Lowest level of a decomino with repulsive walls

· A · · ·
B C D E F
G H I · ·
J · · · ·

In the union of these 10 unit squares, a particle has the energy ∫|∇ψ|² + ∮αψ², so that ∂ψ/∂n + αψ = 0 on the boundary. Here α = 3 on every wall. Bound the lowest eigenvalue λ, in the continuum. How does λ respond to a change of one wall?

Bounds are rounded outwards (lower ones down, upper ones up). Gaps come from the printed bounds.

A constant ψ gives λ ≤ (3×18)/10 = 27/5. Along a straight run of squares, the energy per unit probability is at least the lowest level of an interval with the same length and end coefficients.

direction | runs | length | α at the ends | level ≥
along x | A, J | 1 | 3, 3 | 3.906
along x | BCDEF | 5 | 3, 3 | 0.308
along x | GHI | 3 | 3, 3 | 0.741
along y | ACH, BGJ | 3 | 3, 3 | 0.741
along y | DI | 2 | 3, 3 | 1.421
along y | E, F | 1 | 3, 3 | 3.906

No square's two runs are cheaper than B's, so slicing gives λ ≥ 1.049.

From above, try a piecewise bilinear ψ with these corner values:

 ·  1  1  ·  ·  ·
 2  8  8  3  1  0
 6 20 20  6  0  0
 4  7  7  2  ·  ·
 1  0  ·  ·  ·  ·

Summed over A to J, ∫|∇ψ|² = (294 + 1048 + 864 + 960 + 118 + 4 + 892 + 1014 + 1056 + 172)/6 = 3211/3 and ∫ψ² = (876 + 3424 + 7488 + 3540 + 280 + 4 + 3496 + 7068 + 3264 + 406)/36 = 14923/18. The integral of ψ² is 845/3 where α = 3. So λ ≤ 34476/14923 ≤ 2.311.

Hersch's method gives each shared edge its own number p, and adds p∫ψ² over that edge to the energy on one side and −p∫ψ² on the other, which changes nothing in total. Each square then separates into intervals with these Robin coefficients at their ends (α at walls), and λ is at least the lowest square's level. The table gives each interval's two coefficients and its ground state, with rounded constants and coordinates measured within the square, and adds up the exact levels, each rounded down.

square | x ends: ground state | y ends: ground state | level ≥
A | (3, 3): sin(1.98x + 0.58) | (−1.47, 3): sinh(1.41(1−y) + 0.51) | 3.906 − 1.982 = 1.924
B | (3, −0.53): sin(0.690x + 0.23) | (0.02, 3): sin(1.21(1−y) + 0.38) | 0.475 + 1.452 = 1.927
C | (0.53, 0.47): cos(0.960x − 0.50) | (0.03, 1.47): cos(1.00y − 0.030) | 0.921 + 1.004 = 1.925
D | (−0.47, 1.41): sin(0.459(1−x) + 0.31) | (0.2, 3): sin(1.31(1−y) + 0.41) | 0.210 + 1.717 = 1.927
E | (−1.41, 1.47): sinh(1.41(1−x) + 1.9) | (3, 3): sin(1.98y + 0.58) | −1.978 + 3.906 = 1.928
F | (−1.47, 3): sinh(1.41(1−x) + 0.51) | (3, 3): sin(1.98y + 0.58) | −1.982 + 3.906 = 1.924
G | (3, −0.25): sin(1.00x + 0.32) | (1.47, −0.02): sin(0.968y + 0.58) | 1.007 + 0.936 = 1.943
H | (0.25, 0.34): cos(0.749x − 0.32) | (3, −0.03): sin(1.17y + 0.37) | 0.560 + 1.375 = 1.935
I | (−0.34, 3): sin(0.919(1−x) + 0.30) | (3, −0.2): sin(1.05y + 0.34) | 0.844 + 1.094 = 1.938
J | (3, 3): sin(1.98x + 0.58) | (3, −1.47): sinh(1.41y + 0.51) | 3.906 − 1.982 = 1.924

Hence λ ≥ 1.924, set by A, F and J. Subdividing tightens this. Each row below uses the optimal p on its grid for the lower bound, and Rayleigh–Ritz with piecewise biquadratic functions for the upper one. Graded parts grow as 1:3:5:… from both ends.

parts per side | numbers p | functions | lower | upper | gap/upper | time
1 | 11 | 59 | 1.932 | 1.966 | 1.7% | 10 ms
2 equal | 62 | 197 | 1.943 | 1.960 | 0.87% | 20 ms
4 graded | 284 | 713 | 1.9535 | 1.9576 | 0.21% | 40 ms
8 graded | 1208 | 2705 | 1.9562 | 1.9574 | 0.061% | 0.1 s
16 graded | 4976 | 10529 | 1.95703 | 1.95730 | 0.014% | 0.4 s

With a single wall changed, the same two methods give these enclosures of λ, for seven of the twelve walls.

wall | α | lower | upper
right of I | 3 → 0 | 1.791 | 1.793
left of BGJ | 3 → 0 | 1.329 | 1.330
bottom of HI | 3 → 0 | 1.335 | 1.337
left of A | 3 → 0 | 1.845 | 1.847
bottom of J | 3 → 0 | 1.946 | 1.948
top of B | 3 → 0 | 1.756 | 1.758
right of A | 3 → 0 | 1.843 | 1.845